24 + 8 unequal charges on the sphere S² with the Yukawa repulsion exp(−2r)/r

32 classical particles lie on the unit sphere in ℝ³: 24 of kind A with charge q = 1 and 8 of kind B with charge q = 10. A pair at chord distance r has the energy qq′ times exp(−2r)/r. Enclose the lowest total energy E₀.

Bounds are rounded outwards (lower ones down, upper ones up). Unless stated otherwise, gaps come from the printed bounds.

Write exp(−2r)/r as f(t), with t = x·y = 1 − r²/2. The zonal polynomials of S² are P₁ = t, P₂ = (3t² − 1)/2, P₃ = (5t³ − 3t)/2, P₄ = (35t⁴ − 30t² + 3)/8, … By the addition theorem, Σ_ij z_i z_j P_k(t_ij) ≥ 0 for any weights z.

First take z = q. Then any h = Σ c_k P_k ≤ f with c₁, c₂, … ≥ 0 gives E₀ ≥ [10816c₀ − 824h(1)]/2, as Σq = 104 and Σq² = 824. That is the Delsarte–Yudin problem for M = 1352/103 ≈ 13.126 equal particles. If their low multipoles vanished, a particle's partners would have Σ t^j = M⟨t^j⟩ − 1, with the uniform average ⟨t^j⟩, that is −1, 3.3754, −1, 1.6252, −1, 0.8752, … The best h of degree m touches f at the nodes t of their Gauss or Radau rule, with weights w, and proves 412 Σ w f. The table uses the unrounded t and w.
m | t (w) | f(t) | lower bound
1 | −0.082 (12.13) | 0.03583 | 179
2 | −1 (2.96), 0.213 (9.17) | 0.009158, 0.06490 | 256
3 | −0.631 (5.75), 0.412 (6.38) | 0.01494, 0.1055 | 312.5
4 | −1 (1.17), −0.417 (5.67), 0.480 (5.28) | 0.009158, 0.02050, 0.1275 | 329.9
5 | −0.891 (2.01), −0.330 (5.11), 0.494 (5.01) | 0.01052, 0.02348, 0.1330 | 332.6

A single h touches f at the same t for all pairs, whatever their charges. Instead give pairs of the kinds a and b their own h_ab = c_ab + Σ G_k[a, b] P_k ≤ f. If the matrices G_k are positive semidefinite, each multipole term T_k = ½ Σ_ij q_i q_j G_k[a_i, a_j] P_k(t_ij) is nonnegative, and E is a constant plus Σ_pairs qq′(f − h_ab) + Σ T_k. A certificate of degree 4, checked in interval arithmetic, is
h_AA = 0.10896 + 0.2718 P₁ + 0.2609 P₂ + 0.2137 P₃ + 0.1247 P₄
h_AB = 0.108 + 0.2084 P₁ + 0.1744 P₂ + 0.1042 P₃ + 0.0393 P₄
h_BB = 0.09284 + 0.1598 P₁ + 0.1166 P₂ + 0.0529 P₃ + 0.0124 P₄
The G_k pass an exact positivity test, with determinants 3.1×10⁻⁶, 5.6×10⁻⁶, 0.00045, 1.8×10⁻⁶. The constant is qq′c_ab for each pair, less ½q² Σ_k G_k[a, a] for each particle:
E₀ ≥ 276 × 0.10896 + 1920 × 0.108 + 2800 × 0.09284 − 12 × 0.8711 − 400 × 0.3417 = 350.25176.

Semidefinite programs give the best certificates. The middle columns are the dual optimum's nearest shell with at least 0.05 partners, as t (partners), and are uncertified.
degree | A around A | A around B | B around B | lower bound | seconds
1 | 0.053 (23) | −0.035 (24) | −0.128 (7) | 180 | 0.05
2 | 0.401 (19.06) | 0.28 (17.37) | 0.143 (5.44) | 260 | 0.08
4 | 0.75 (12.86) | 0.573 (7.9) | 0.36 (3.83) | 350.5 | 0.1
7 | 0.87 (5.27) | 0.652 (7.65) | 0.349 (3.49) | 374.83 | 0.2
10 | 0.901 (2.17) | 0.701 (7.85) | 0.353 (2.04) | 382.53 | 0.3
16 | 0.898 (2.01) | 0.712 (7.43) | 0.374 (1.56) | 383.44 | 0.6
24 | 0.898 (2.02) | 0.712 (7.42) | 0.373 (1.57) | 383.449 | 0.98

The best of 800 numerical descents (point group C1) has its nearest pairs in these ranges (up to four in a row).
pairs | t (partners) | energy of all such pairs
A around A | 0.92 to −0.51 (17.92), −0.59 to −1 (5.08) | 41.3677
A around B | 0.74 to 0.57 (6.75), 0.47 to 0.21 (3.75), 0.15 (0.13), 0.05 to −0.95 (13.38) | 205.8725
B around B | 0.4 to 0.35 (2), 0.14 to 0.06 (2), −0.29 to −0.44 (1.25), −0.76 to −0.89 (1.75) | 137.2059
So 383.449 ≤ E₀ ≤ 384.447. Relative to the upper bound, the gap is 13% with a single h of degree 5, and with matrices 53% at degree 1, 32% at 2, 8.8% at 4, 2.5% at 7, 0.50% at 10, 0.26% at 16 and 0.26% at 24.

From unrounded values, the last gap comes from f − h on AB pairs (21%), f − h on AA pairs (11%), f − h on BB pairs (11%), T₂ (9%) and other terms, each no larger (48% in all). In the degree-24 certificate, the top eigenvectors of G₁, G₂, …, times the charges, weight a B 6.6, 5.4, 4, 2.54, 1.16, −0.02, −0.91, −1.42 times as much as an A, against the charge ratio 10.